Casimir inequalities for a spin-(2, ½) Heisenberg strip with two sites, two hexagons and one octagon per cell

Each cell n ∈ ℤ has spins aₙ and bₙ of lengths 2 and ½ (ħ = 1), and

H = Σₙ [aₙ·bₙ + aₙ·bₙ₊₁ + bₙ·aₙ₊₂].

Bound the ground-state energy per cell, e, in exact rationals by adding angular momenta.

Bounds and percentage ranges are rounded outwards (lower ends down, upper ends up), but a fraction's decimal after ≈ is rounded to the nearest. The gap and percentages come from the printed bounds.

Averaged over n, let x = ⟨aₙ·bₙ⟩, y = ⟨aₙ·bₙ₊₁⟩ and z = ⟨bₙ·aₙ₊₂⟩, so that e = x + y + z. A block here is two groups of spins, with one coupling inside each and one between them. The pairs in a group of total length A add up to [A(A + 1) − Σs(s + 1)]/2, and groups of lengths A ≥ B have a scalar product in [−B(A + 1), AB]. A block's lowest level is a linear inequality on the means, and a linear program combines these.

Single bonds give x ≥ −3/2, y ≥ −3/2 and z ≥ −3/2, so e ≥ −3/2 − 3/2 − 3/2 = −9/2 = −4.5.

Blocks of three spins:
- b₂·(a₁ + a₂) ≥ −½×(4 + 1), so x + y ≥ −5/2 (the last optimum had −3).
- b₁·(a₁ + a₃) ≥ −½×(4 + 1), so x + z ≥ −5/2 (was −3).
- b₂·(a₁ + a₄) ≥ −½×(4 + 1), so y + z ≥ −5/2 (was −3).
Then e = (1/2)(x + y) + (1/2)(x + z) + (1/2)(y + z) ≥ −5/4 − 5/4 − 5/4 = −15/4 = −3.75. An optimal point is x = −5/4, y = −5/4, z = −5/4.

Blocks of four spins:
- b₂·(a₁ + a₂ + a₄) ≥ −½×(6 + 1), so x + y + z ≥ −7/2 (was −15/4).
Then e = (x + y + z) ≥ −7/2 = −3.5. An optimal point is x = −1, y = −1, z = −3/2. Such blocks of five or six gain nothing in x, y and z alone.

All two-group blocks of up to six among seven consecutive spins (ordered a₁, b₁, a₂, …), with 12 unknowns, stay at −7/2.

From above, take products of blocks in which two groups at full length are coupled to their least total spin. The projection theorem gives the moments, and a bond between blocks has their product. Periods of 1, 2, 3 and 4 cells were searched.
- Single spins, repeated every cell: point a₁ up and b₁ down. Then x = −1, y = −1 and z = −1, so e ≤ −3.
- Pairs: nothing lower was found.
- Up to five spins, repeated every four cells: couple a₃ + a₄ + a₆ (spin 6) with b₄ to total spin 11/2, pointing up, so that, for example, ⟨a₃·b₄⟩ = −7/6, ⟨aᶻ₃⟩ = 77/39 and ⟨bᶻ₄⟩ = −11/26; point a₁ up and b₁, b₂, b₃ down. Then x = (−1 − 2×77/78 − 7/6)/4 = −323/312, y = (−1 − 2×77/78 − 7/6)/4 = −323/312 and z = (−2×77/78 − 1 − 7/6)/4 = −323/312, so e ≤ −323/104 ≈ −3.1058.

Numerically, locally translation-invariant density matrices on 7 spins certify e ≥ −3.484 (2 s for the best cluster tried), and a matrix-product state of bond dimension 32 certifies e ≤ −3.454 (0.8 s). The gap between the rational bounds −7/2 and −323/104 is 0.394, about 11% of |e| ≈ 3.454. By the numerical bounds, the rational lower bound's own error is 4 to 12% of that gap.

The matrix-product state has x = −1.153, y = −1.151 and z = −1.150 (uncertified).

With coupling J on the z bonds, e = x + y + Jz. The inequalities above give:

J | optimal x, y, z | e ≥
0 to 1 | −1, −3/2, −1 | −5/2 − J
1 to 4 | −1, −1, −3/2 | −2 − (3/2)J